Energy bounds for the spin-½ Ising–Heisenberg chain with copper-mean bonds

An infinite chain has spins Sₙ of length ½ (ħ = 1). A bond of type A adds 0.25 SᶻₙSᶻₙ₊₁ to H, and one of type B adds Sₙ·Sₙ₊₁. The letters are those of the infinite word that A → ABB, B → A generates. Bound the ground-state energy per site, e.

Bounds are rounded outwards (lower ones down, upper ones up). Gaps come from the printed bounds.

The word begins ABBAAABBABBABBAAABBAAABB. The letter counts transform by [[1, 1], [2, 0]], with leading eigenvalue 2, so A and B have frequencies 1/2 and 1/2. Counting longer words in the substituted ones gives theirs likewise. Share each term equally among the windows of three spins that hold it. H is the sum of the windows' operators, so e is at least the mean of their lowest levels.

bonds | frequency | operator | lowest level
AA | 1/4 | 0.125 Sᶻ₁Sᶻ₂ + 0.125 Sᶻ₂Sᶻ₃ | −0.0625
AB | 1/4 | 0.125 Sᶻ₁Sᶻ₂ + 0.5 S₂·S₃ | −(4 + √65)/32 ≈ −0.3769
BA | 1/4 | 0.5 S₁·S₂ + 0.125 Sᶻ₂Sᶻ₃ | −(4 + √65)/32 ≈ −0.3769
BB | 1/4 | 0.5 S₁·S₂ + 0.5 S₂·S₃ | −0.5

So e ≥ −0.3291.

On four spins equal shares give −0.3124. Shares may depend on the word, if they still add up along the chain. These optimized and rounded ones do better:

bonds | frequency | operator | lowest level
AAA | 1/8 | 0.2 Sᶻ₂Sᶻ₃ + 0.05 Sᶻ₃Sᶻ₄ | −0.0625
AAB | 1/8 | 0.1 Sᶻ₂Sᶻ₃ | −0.025
ABB | 1/4 | 0.1 Sᶻ₁Sᶻ₂ + 0.5 S₂·S₃ + 0.5 S₃·S₄ | −0.5172
BAA | 1/8 | 0.1 Sᶻ₂Sᶻ₃ + 0.05 Sᶻ₃Sᶻ₄ | −0.0375
BAB | 1/8 | 0 | 0
BBA | 1/4 | 0.5 S₁·S₂ + 0.5 S₂·S₃ + 0.15 Sᶻ₃Sᶻ₄ | −0.5262

So e ≥ −0.2765.

On five spins equal shares give −0.3015. These optimized and rounded ones do better:

bonds | frequency | operator | lowest level
AAAB | 1/8 | 0.25 Sᶻ₂Sᶻ₃ | −0.0625
AABB | 1/8 | 0.25 Sᶻ₂Sᶻ₃ + 0.5 S₃·S₄ + 0.5 S₄·S₅ | −0.5449
ABBA | 1/4 | 0 | 0
BAAA | 1/8 | 0 | 0
BABB | 1/8 | 0.25 Sᶻ₂Sᶻ₃ + 0.5 S₃·S₄ + 0.5 S₄·S₅ | −0.5449
BBAA | 1/8 | 0.5 S₁·S₂ + 0.5 S₂·S₃ + 0.25 Sᶻ₃Sᶻ₄ | −0.5449
BBAB | 1/8 | 0.5 S₁·S₂ + 0.5 S₂·S₃ | −0.5

So e ≥ −0.2747.

From above, cut the chain into blocks in symmetrized ground states, so that cut bonds average to zero. For example, open blocks have ground energies −0.063 for A, −0.750 for B, −0.188 for AAA, −0.816 for AAB, −1.043 for ABB and −1.502 for BAB. Optimized cuts give e ≤ −0.203 for blocks of up to 2 spins, −0.260 for 4, −0.2650 for 6, −0.2672 for 8, −0.2678 for 10, −0.2690 for 12 and −0.2694 for 14. With up to six, the main blocks are BBAA (62% of the spins) and BBABB (38%). After 10 substitutions A and B become blocks of 1365 and 683 spins that tile the chain with the frequencies of A and B. On them, matrix-product states of bond dimension 16 have energies of at most −371.24 and −185.84, so the mean energy over the mean length gives e ≤ −0.27201.

In the optimized lower bounds below, each window may pass to the next any operator on their common spins, which can beat the shares printed above. A gap is the distance to −0.27201, as a fraction of |e| ≈ 0.27201.

spins | words | equal shares | gap | optimized | gap | time
3 | 4 | −0.3291 | 21% | −0.3291 | 21% | 0.2 s
4 | 6 | −0.3124 | 15% | −0.2746 | 0.95% | 0.4 s
5 | 7 | −0.3015 | 11% | −0.27220 | 0.070% | 0.6 s
6 | 8 | −0.296 | 8.8% | −0.27219 | 0.066% | 1 s
7 | 10 | −0.292 | 7.3% | −0.27218 | 0.062% | 13 s

Hence −0.27218 ≤ e ≤ −0.27201. The lower bound comes from the optimized windows of seven spins in this table, by a separate certificate that is not printed.